A Schur complement for Rydberg atoms with blockade on a hexagon

The bonds ⟨ij⟩ are 1–2, 1–6, 2–3, 3–4, 4–5, 5–6. Each atom is 0 or 1 (excited, at energy δ), and bonded atoms are never both excited. Each allowed flip has amplitude −g. Enclose the lowest eigenvalue E₀ for
  (a) g = 1; δ = −3
  (b) g = 1; δ = 2
  (c) g = 1; δ = 1
  (d) g = 3; δ = 4

Bounds, including intermediate ones, are rounded outwards (lower ones down, upper ones up). Percentages come from the rounded numbers as printed.

(a) No off-diagonal element is positive, so by Perron–Frobenius some ground state is nonnegative and has every symmetry. Up to the site permutations (1 2 3 4 5 6) and (1 3)(4 6), the amplitudes (with their weights) are ψ₁ on 000000 (1), ψ₂ on 100000 (6), ψ₃ on 101000 (6), ψ₄ on 100100 (3), ψ₅ on 101010 (2). The weight w counts the configurations that share an amplitude. H is symmetric for the squared norm Σ wψ², and ⟨H⟩ = Σ wψ(Hψ)/Σ wψ². On the amplitudes, H acts as
  (Hψ)₁ = −6ψ₂
  (Hψ)₂ = −ψ₁ − 3ψ₂ − 2ψ₃ − ψ₄
  (Hψ)₃ = −2ψ₂ − 6ψ₃ − ψ₅
  (Hψ)₄ = −2ψ₂ − 6ψ₄
  (Hψ)₅ = −3ψ₃ − 9ψ₅

Single out ψ₅, which has the lowest diagonal entry. Call its index a, and write Hₐₖ for the coefficient of ψₖ in (Hψ)ₐ. The block Q of the other amplitudes has no positive off-diagonal element. So for any positive vector u, it exceeds the diagonal matrix of the ratios dₖ = (Qu)ₖ/uₖ by a sum of squares. Eliminating those amplitudes then proves H ≥ E, if E is below every dₖ and Σₖ HₐₖHₖₐ/(dₖ − E) ≤ Hₐₐ − E. With u = (1, …, 1) the ratios are −6, −7, −8, −8, and E = −10.31 passes:
  3/(−8 + 10.31) ≤ 1.2988 ≤ −9 + 10.31 = 1.31.

With u = (1, 1, 2, 1) the ratios are −6, −9, −7, −8, and E = −10 passes:
  3/(−7 + 10) ≤ 1.0000 ≤ −9 + 10 = 1.

For an upper bound, ψ = (1, 2, 6, 1, 19) has Hψ = (−12, −20, −59, −10, −189) and ⟨H⟩ = (−12 − 240 − 2124 − 30 − 7182)/(1 + 24 + 216 + 3 + 722) = −1598/161 ≤ −9.9254. Second-order perturbation theory, Hₐₐ − Σₖ HₐₖHₖₐ/(Hₖₖ − Hₐₐ), gives −9 − 1 = −10, within the bounds.

Hence −10 ≤ E₀ ≤ −9.9254, a gap of 8.1% of the trial energy's depth below the best unsymmetrized configuration (at −9). Numerically (uncertified) E₀ ≈ −9.9264, so the lower bound has 99% of the slack.

(b) Now
  (Hψ)₁ = −6ψ₂
  (Hψ)₂ = −ψ₁ + 2ψ₂ − 2ψ₃ − ψ₄
  (Hψ)₃ = −2ψ₂ + 4ψ₃ − ψ₅
  (Hψ)₄ = −2ψ₂ + 4ψ₄
  (Hψ)₅ = −3ψ₃ + 6ψ₅

Single out ψ₁. With u = (1, …, 1) the ratios are −1, 1, 2, 3, and E = −3.02 passes:
  6/(−1 + 3.02) ≤ 2.9703 ≤ 3.02.

With u = (4, 2, 2, 1) the ratios are 1/2, −1/2, 0, 0, and E = −2.22 passes:
  6/(1/2 + 2.22) ≤ 2.2059 ≤ 2.22.

For an upper bound, ψ = (18, 6, 2, 2, 1) has Hψ = (−36, −12, −5, −4, 0) and ⟨H⟩ = (−648 − 432 − 60 − 24)/(324 + 216 + 24 + 12 + 2) = −582/289 ≤ −2.0138. Second-order perturbation theory gives −3, provably too low.

Hence −2.22 ≤ E₀ ≤ −2.0138, a gap of 10% of the trial energy's depth below the best unsymmetrized configuration (at 0). Numerically E₀ ≈ −2.0166, so the lower bound has 99% of the slack.

(c) Now
  (Hψ)₁ = −6ψ₂
  (Hψ)₂ = −ψ₁ + ψ₂ − 2ψ₃ − ψ₄
  (Hψ)₃ = −2ψ₂ + 2ψ₃ − ψ₅
  (Hψ)₄ = −2ψ₂ + 2ψ₄
  (Hψ)₅ = −3ψ₃ + 3ψ₅

Single out ψ₁. With u = (1, …, 1) the ratios are −2, −1, 0, 0, and E = −3.66 passes:
  6/(−2 + 3.66) ≤ 3.6145 ≤ 3.66.

With u = (16, 8, 7, 5) the ratios are −7/16, −21/8, −18/7, −9/5, and E = −2.68 passes:
  6/(−7/16 + 2.68) ≤ 2.6756 ≤ 2.68.

For an upper bound, ψ = (22, 10, 5, 4, 3) has Hψ = (−60, −26, −13, −12, −6) and ⟨H⟩ = (−1320 − 1560 − 390 − 144 − 36)/(484 + 600 + 150 + 48 + 18) = −69/26 ≤ −2.6538. Second-order perturbation theory gives −6, provably too low.

Hence −2.68 ≤ E₀ ≤ −2.6538, a gap of 0.99% of the trial energy's depth below the best unsymmetrized configuration (at 0). Numerically E₀ ≈ −2.6570, so the lower bound has 88% of the slack.

(d) Now
  (Hψ)₁ = −18ψ₂
  (Hψ)₂ = −3ψ₁ + 4ψ₂ − 6ψ₃ − 3ψ₄
  (Hψ)₃ = −6ψ₂ + 8ψ₃ − 3ψ₅
  (Hψ)₄ = −6ψ₂ + 8ψ₄
  (Hψ)₅ = −9ψ₃ + 12ψ₅

Single out ψ₁. With u = (1, …, 1) the ratios are −5, −1, 2, 3, and E = −10.35 passes:
  54/(−5 + 10.35) ≤ 10.0935 ≤ 10.35.

With u = (2, 1, 1, 1) the ratios are −1/2, −7, −4, 3, and E = −7.61 passes:
  54/(−1/2 + 7.61) ≤ 7.5950 ≤ 7.61.

For an upper bound, ψ = (12, 5, 2, 2, 1) has Hψ = (−90, −34, −17, −14, −6) and ⟨H⟩ = (−1080 − 1020 − 204 − 84 − 12)/(144 + 150 + 24 + 12 + 2) = −600/83 ≤ −7.2289. Second-order perturbation theory gives −27/2 = −13.5, provably too low.

Hence −7.61 ≤ E₀ ≤ −7.2289, a gap of 5.3% of the trial energy's depth below the best unsymmetrized configuration (at 0). Numerically E₀ ≈ −7.2406, so the lower bound has 97% of the slack.